A polyomino of 13 squares in the magnetic field B = 1.2

· · ■ · ·
■ · ■ ■ ·
■ ■ ■ ■ ■
■ ■ ■ ■ ·

These unit squares have the origin at the picture's lower left corner. Bound the lowest eigenvalue λ₁ of the continuum (−i∇ − A)², with curl A = B and hard walls.

Bounds, including that on |A|, are rounded outwards (lower ones down, upper ones up). Percentages come from the printed bounds.

The flux is 1.2×13/2π = 2.48 quanta. Take A = B(−0.6y + 1.1, 0.4x − 0.8).

hull corner | A/B | squared
(0, 3) | (−0.7, −0.8) | 1.13
(0, 0) | (1.1, −0.8) | 1.85
(4, 0) | (1.1, 0.8) | 1.85
(5, 1) | (0.5, 1.2) | 1.69
(5, 2) | (−0.1, 1.2) | 1.45
(3, 4) | (−1.3, 0.4) | 1.85
(2, 4) | (−1.3, 0) | 1.69

So |A| ≤ 1.37B, and by the triangle inequality no √λₙ moves faster than 1.37 per unit of B. If the bound so carried for level n exceeds Ritz value n − 1, Lehmann–Goerisch restores tight lower bounds below n. Each step thus spends at least one level. At B = 0, where Lehmann–Goerisch starts the chain from Liu's bound on a higher level, 2.4072 ≤ λ₁ ≤ 2.4075. Each row carries one bound to the next field, checks it against the Ritz value below it, and encloses λ₁ there.

at the old B | new B | carried bound | Ritz | λ₁
λ₁₆ ≥ 22.04 | 0.17 | (√22.04 − 0.2329)² ≥ 19.90 | λ₁₅ ≤ 19.81 | 2.410 to 2.412
λ₁₅ ≥ 19.78 | 0.19 | (√19.78 − 0.0274)² ≥ 19.53 | λ₁₄ ≤ 19.39 | 2.411 to 2.413
λ₁₄ ≥ 19.26 | 0.28 | (√19.26 − 0.1233)² ≥ 18.19 | λ₁₃ ≤ 18.07 | 2.417 to 2.418
λ₁₃ ≥ 18.01 | 0.4 | (√18.01 − 0.1644)² ≥ 16.64 | λ₁₂ ≤ 16.48 | 2.428 to 2.429
λ₁₂ ≥ 16.46 | 0.48 | (√16.46 − 0.1096)² ≥ 15.58 | λ₁₁ ≤ 15.43 | 2.437 to 2.438
λ₁₁ ≥ 15.34 | 0.54 | (√15.34 − 0.0822)² ≥ 14.70 | λ₁₀ ≤ 14.59 | 2.445 to 2.446
λ₁₀ ≥ 14.53 | 0.65 | (√14.53 − 0.1507)² ≥ 13.40 | λ₉ ≤ 13.26 | 2.462 to 2.463
λ₉ ≥ 13.19 | 0.74 | (√13.19 − 0.1233)² ≥ 12.30 | λ₈ ≤ 12.25 | 2.478 to 2.479
λ₈ ≥ 12.14 | 0.81 | (√12.14 − 0.0959)² ≥ 11.48 | λ₇ ≤ 11.37 | 2.492 to 2.493
λ₇ ≥ 11.27 | 0.94 | (√11.27 − 0.1781)² ≥ 10.10 | λ₆ ≤ 9.976 | 2.521 to 2.523
λ₆ ≥ 9.900 | 0.99 | (√9.900 − 0.0685)² ≥ 9.473 | λ₅ ≤ 9.346 | 2.534 to 2.535
λ₅ ≥ 9.268 | 1.2 | (√9.268 − 0.2877)² ≥ 7.599 | λ₄ ≤ 7.500 | 2.59340 to 2.59381

After 12 steps with 2051 quintic functions (4.8 s), 2.59340 ≤ λ₁ ≤ 2.59381, a width of 0.22% of the magnetic shift, which is about 2.59381 − 2.4072 = 0.18661. Also 4.004 ≤ λ₂ ≤ 4.005 and 5.793 ≤ λ₃ ≤ 5.796. The Landau bound λ₁ ≥ B reaches 46% of λ₁, and the diamagnetic bound, which is the field-free 2.4072, reaches 93%. Uncertified, the field-free state has the position covariance C ≈ [0.498, 0.104; 0.104, 0.265], so its shift B² det C/tr C ≈ 0.229 in the best linear gauge is 1.23 times the true one.